Where are the electrons of Re¹¹⁺?

The rhenium ion Re¹¹⁺ has 64 electrons and a fixed nucleus, with H = Σᵢ(−½∇ᵢ² − 75/rᵢ) + W (continuum, nonrelativistic, atomic units), where W sums 1/rᵢⱼ over 2016 pairs. Let n count the electrons within R of the nucleus. Bound ⟨n⟩ in an exact ground state, of energy E, for R = 0.027, 0.095, 0.27, 0.51 and 1.3 bohr.

Bounds are rounded outwards (lower ones down, upper ones up). The gap and percentages come from the printed numbers.

The Hartree–Fock determinant [Kr] 4d¹⁰ 4f¹⁴ 5s² 5p² ³P gives E ≤ −15748. So for any number t, a lower bound L on H + tn gives, in the ground state, t⟨n⟩ ≥ L − E ≥ L + 15748. Smearing the 64 electrons to Gaussians of width s lowers their repulsion, and their difference from a screening charge (charges q shaped like exp(−r²/a²)) has a positive Coulomb energy. Dropping that square gives Onsager's inequality W ≥ Σᵢu(rᵢ) − D, with u(r) = maxₛ[Σq erf(r/√(a² + s²))/r − 1/(√(2π)s)] and D = ΣΣqq′/√(π(a² + a′²)). That leaves independent electrons, whose lowest levels we add up. At t = 0, (q, a) = (2.1, 0.021), (7.3, 0.065), (18.5, 0.17), (35.4, 0.48) gives D ≤ 5829.79 (the unrounded sum of self-energies near 83.8, 327, 803, 1042 and cross terms near 253, 256, 175, 837, 602, 1451). At a few radii, with one term for each Gaussian and the smeared electron's self-energy last, adding the terms as rounded:

r | best s | u(r) | screened charge 75 − ru
0.01 | 0.014 | 89 + 123 + 122 + 83 − 28 = 389 | 71.1
0.03 | 0.019 | 61 + 114 + 121 + 83 − 21 = 358 | 64.3
0.1 | 0.039 | 21.0 + 68.5 + 107.8 + 81.8 − 10.2 = 268.9 | 48.1
0.3 | 0.093 | 7.0 + 24.3 + 59.9 + 72.5 − 4.3 = 159.4 | 27.2
1 | 0.33 | 2.10 + 7.30 + 18.50 + 34.86 − 1.21 = 61.55 | 13.5
3 | 1.3 | 0.70 + 2.43 + 6.16 + 11.77 − 0.31 = 20.75 | 12.8

Lower bounds on the filled levels of −½∇² − 75/r + u are 1s² −2439.09, 2s² −411.95, 2p⁶ −396.88, 3s² −101.40, 3p⁶ −94.10, 3d¹⁰ −80.11, 4s² −27.14, 4p⁶ −23.99, 4d¹⁰ −18.11, 4f¹⁴ −10.26, 5s² −9.85, 5p² −8.77, so E ≥ −10212.06 − 5829.79 ≥ −16042. That gap, 294 or 1.9% of the upper bound's size, gets divided by t, so t can't be small, while a large t distorts the atom.

The term tn is a barrier of radius R for t > 0, which bounds the count from below, and a well for t < 0, which bounds it from above. The screening is refitted each time. The table has the best t tried from a round series, and, if that gives information, a smaller and a larger one.

R | t | L | count
0.027 | 700 | −14721 | ≥ 1.4
0.027 | 1500 | −13422 | ≥ 1.5
0.027 | 3000 | −11778 | ≥ 1.3
0.027 | −500 | −17095 | ≤ 2.7
0.027 | −1000 | −18254 | ≤ 2.6
0.027 | −2000 | −21018 | ≤ 2.7
0.095 | 150 | −14617 | ≥ 7.5
0.095 | 300 | −13391 | ≥ 7.8
0.095 | 700 | −11383 | ≥ 6.2
0.095 | −100 | −17106 | ≤ 13.6
0.095 | −200 | −18280 | ≤ 12.7
0.095 | −500 | −22601 | ≤ 13.8
0.27 | 50 | −14683 | ≥ 21.3
0.27 | 100 | −13509 | ≥ 22.3
0.27 | 200 | −11997 | ≥ 18.7
0.27 | −30 | −16941 | ≤ 39.8
0.27 | −70 | −18296 | ≤ 36.4
0.27 | −150 | −21558 | ≤ 38.8
0.51 | 20 | −15192 | ≥ 27.8
0.51 | 50 | −14177 | ≥ 31.4
0.51 | 100 | −12708 | ≥ 30.4
0.51 | −20 | −17055 | ≤ 65.4 (no information)
0.51 | −50 | −18725 | ≤ 59.6
0.51 | −100 | −21775 | ≤ 60.3
1.3 | 15 | −15160 | ≥ 39.2
1.3 | 30 | −14440 | ≥ 43.6
1.3 | 70 | −13010 | ≥ 39.1
1.3 | −700 | −60831 | ≤ 64.5 (no information)

For the barrier of height 50 and radius 0.51, (q, a) = (1.6, 0.019), (5.2, 0.054), (17.4, 0.14), (39.6, 0.71) gives D ≤ 4565.50 and, per electron, the lower bounds 1s² −2427.55, 2s² −396.61, 2p⁶ −382.19, 3s² −80.56, 3p⁶ −73.75, 3d¹⁰ −60.85, 4s² −21.45, 4p⁶ −19.05, 4d¹⁰ −14.57, 4f¹⁴ −8.81, 5s² −8.18, 5p² −7.26, so H + tn ≥ −9610.70 − 4565.50 ≥ −14177. Hence ⟨n⟩ ≥ (−14177 + 15748)/50 ≥ 31.4. Keeping the screening of t = 0 would give only 27.3.

For the well of depth 50 and radius 0.51, (q, a) = (1.6, 0.019), (5.5, 0.053), (12.6, 0.13), (43.2, 0.33) gives D ≤ 6701.09 and, per electron, the lower bounds 1s² −2466.46, 2s² −440.44, 2p⁶ −425.05, 3s² −133.78, 3p⁶ −126.13, 3d¹⁰ −111.28, 4s² −56.24, 4p⁶ −53.05, 4d¹⁰ −47.42, 4f¹⁴ −40.90, 5s² −11.70, 5p² −10.46, so H + tn ≥ −12023.14 − 6701.09 ≥ −18725. Hence ⟨n⟩ ≤ (−18725 + 15748)/(−50) ≤ 59.6. Keeping the screening of t = 0 would give only 61.4.

Taking the best rows, and that the count lies between 0 and 64:

R | subshells with ⟨r⟩ < R | determinant's count | certified count | enclosed charge 75 − ⟨n⟩
0.027 | 1s | 2.0 | 1.5 to 2.6 | 72.4 to 73.5
0.095 | 1s 2s 2p | 10.0 | 7.8 to 12.7 | 62.3 to 67.2
0.27 | 1s 2s 2p 3s 3p 3d | 28.3 | 22.3 to 36.4 | 38.6 to 52.7
0.51 | 1s 2s 2p 3s 3p 3d 4s 4p 4d | 45.8 | 31.4 to 59.6 | 15.4 to 43.6
1.3 | 1s 2s 2p 3s 3p 3d 4s 4p 4d 4f 5s 5p | 62.9 | 43.6 to 64.0 | 11.0 to 31.4

The intervals span 55%, 49%, 50%, 62% and 32% of the determinant's counts. On average at most 20.4 electrons lie beyond 1.3 bohr.